Free energy of the Ising antiferromagnet in a field on the square lattice

The infinite square lattice has a site at each integer (x,y). Bonds join sites that differ by (1,0) or (0,1). Each site has a spin + or −, and δᵢⱼ is 1 for equal spins and 0 otherwise, while uᵢ is 1 for + and 0 for −. The Boltzmann weight has a factor (2/3)^δᵢⱼ for each bond and 2^uᵢ for each site. Up to a shift of the energy's zero, that is H = −ΣJσᵢσⱼ − hΣσᵢ with βJ = −0.203 and βh = 0.347. Bound κ = lim Z^(1/N), where Z sums these weights on a rectangle of N sites with free boundaries. The free energy per site is −kT ln κ.

Bounds are rounded outwards (lower ones down, upper ones up), and the gaps between them come from the printed numbers.

Let λₙ and μₙ be the growth factors of Z per row on an open strip and on a cylinder, with rows of n sites. Building Z column by column instead uses a matrix S that is symmetric, because the weights are mirror symmetric. Rayleigh's principle for S, with half of a strip as trial vector, gives κ^(n−m) ≥ λₙ/λₘ for odd m < n, and tr Sⁿ gives κⁿ ≤ μₙ for even n (Calkin–Wilf).

Each growth factor is the top eigenvalue of a transfer matrix T. Rows equivalent under spatial symmetry form one class. Entry (i, j) sums the weights of all rows of class j that can follow one of class i.

Strip of 1, on +, −: 3T = [4 3; 6 2], so λ₁ = (3 + √19)/3 ≈ 2.4530.
Strip of 2, on ++, +−, −−: 27T = [32 72 18; 48 78 12; 72 72 8] maps (43, 48, 52) to (5768, 6432, 6968), so 6432/48 ≤ 27λ₂ ≤ 5768/43. Numerically, λ₂ ≈ 4.9646.
Cylinder of 2, joined both ways round, on ++, +−, −−: 81T = [64 216 36; 96 234 24; 144 216 16] has the characteristic factor x² − 304x − 14400, so μ₂ = (152 + 8√586)/81 ≈ 4.2674.
Strip of 3, on +++, ++−, +−+, +−−, −+−, −−−: 243T = [256 576 432 432 324 108; 384 624 648 468 216 72; 384 864 288 288 486 72; 576 936 432 312 324 48; 576 576 972 432 144 48; 864 864 648 288 216 32] maps (35, 39, 39, 42, 44, 46) to (85640, 95520, 95160, 103080, 107220, 112280), so 107220/44 ≤ 243λ₃ ≤ 103080/42. Numerically, λ₃ ≈ 10.065.
Cylinder of 3, on +++, ++−, +−−, −−−: 729T = [512 2592 1944 216; 768 3168 1836 144; 1152 3672 1584 96; 1728 3888 1296 64] maps (43, 48, 52, 55) to (259400, 288480, 313440, 331840), so 288480/48 ≤ 729μ₃ ≤ 331840/55. Numerically, μ₃ ≈ 8.2566.
Strip of 4, on ++++, +++−, ++−+, ++−−, +−+−, +−−+, +−−−, −++−, −+−−, −−−−: 2187T = [2048 4608 6912 3456 7776 2592 2592 2592 3888 648; 3072 4992 10368 3744 8424 3888 2808 1728 2592 432; 3072 6912 7488 3744 8424 1728 1728 3888 4212 432; 4608 7488 11232 4656 7776 2592 1872 2592 2808 288; 4608 7488 11232 3456 10476 2592 1872 2592 2808 288; 4608 10368 6912 3456 7776 1152 1152 5832 3888 288; 6912 11232 10368 3744 8424 1728 1248 3888 2592 192; 4608 4608 15552 3456 7776 5832 2592 1152 1728 288; 6912 6912 16848 3744 8424 3888 1728 1728 1872 192; 10368 10368 15552 3456 7776 2592 1152 2592 1728 128] maps (26, 29, 29, 31, 32, 31, 34, 32, 35, 37) to (1154776, 1288944, 1283244, 1391736, 1440936, 1385136, 1509984, 1437336, 1561584, 1644896), so 1283244/29 ≤ 2187λ₄ ≤ 1440936/32. Numerically, λ₄ ≈ 20.400.
Cylinder of 4, on ++++, +++−, ++−−, +−+−, +−−−, −−−−: 6561T = [4096 27648 20736 23328 15552 1296; 6144 35712 22464 25272 13608 864; 9216 44928 24336 23328 11232 576; 9216 44928 20736 31428 11232 576; 13824 54432 22464 25272 8928 384; 20736 62208 20736 23328 6912 256] maps (36, 40, 43, 45, 47, 50) to (3990528, 4435632, 4781808, 4991508, 5216952, 5513888), so 5513888/50 ≤ 6561μ₄ ≤ 4781808/43. Numerically, μ₄ ≈ 16.913.

Each eigenvalue lies between a Rayleigh quotient and the largest ratio (Tv)ᵢ/vᵢ of a positive vector (Collatz–Wielandt), and what follows uses those enclosures unrounded, or the exact values. The table takes the best m, and gives the least gap so far in ln κ over the estimated entropy, Δ ≈ 0.637 per site.
n | m | κ ≥ | κ ≤ | gap/Δ | time
2 | 1 | 2.0239 | 2.0658 | 3.2% | <0.01 s
3 | 1 | 2.0256 | – | 3.1% | <0.01 s
4 | 3 | 2.0269 | 2.0280 | 0.085% | <0.01 s
5 | 3 | 2.0269 | – | 0.085% | <0.01 s
6 | 5 | 2.026952 | 2.026994 | 0.0033% | <0.01 s
7 | 5 | 2.026953 | – | 0.0032% | <0.01 s
8 | 7 | 2.0269536 | 2.0269557 | 0.00016% | <0.01 s
9 | 7 | 2.0269536 | – | 0.00016% | <0.01 s
10 | 9 | 2.02695362 | 2.02695374 | 9.3×10⁻⁶% | <0.01 s
11 | 9 | 2.02695362 | – | 9.3×10⁻⁶% | <0.01 s
12 | 11 | 2.0269536278 | 2.0269536345 | 5.2×10⁻⁷% | 0.03 s

Parity matters here: λ₃/λ₂ = 2.02732 exceeds κ and μ₃^(1/3) = 2.0212 is below κ.

Altogether 0.7065339899 ≤ ln κ ≤ 0.7065339933. With all weights raised to the powers 1 ∓ 0.0002, μ₁₂ gives κ ≤ 2.0269254086 and κ ≤ 2.0269818686. As ln κ is convex in that power, chords to κ ≥ 2.0269536278 bound its slope, the mean log weight per site: 0.069610 ≤ ⟨ln w⟩ ≤ 0.069663. So the entropy has 0.636870 ≤ ln κ − ⟨ln w⟩ ≤ 0.636924.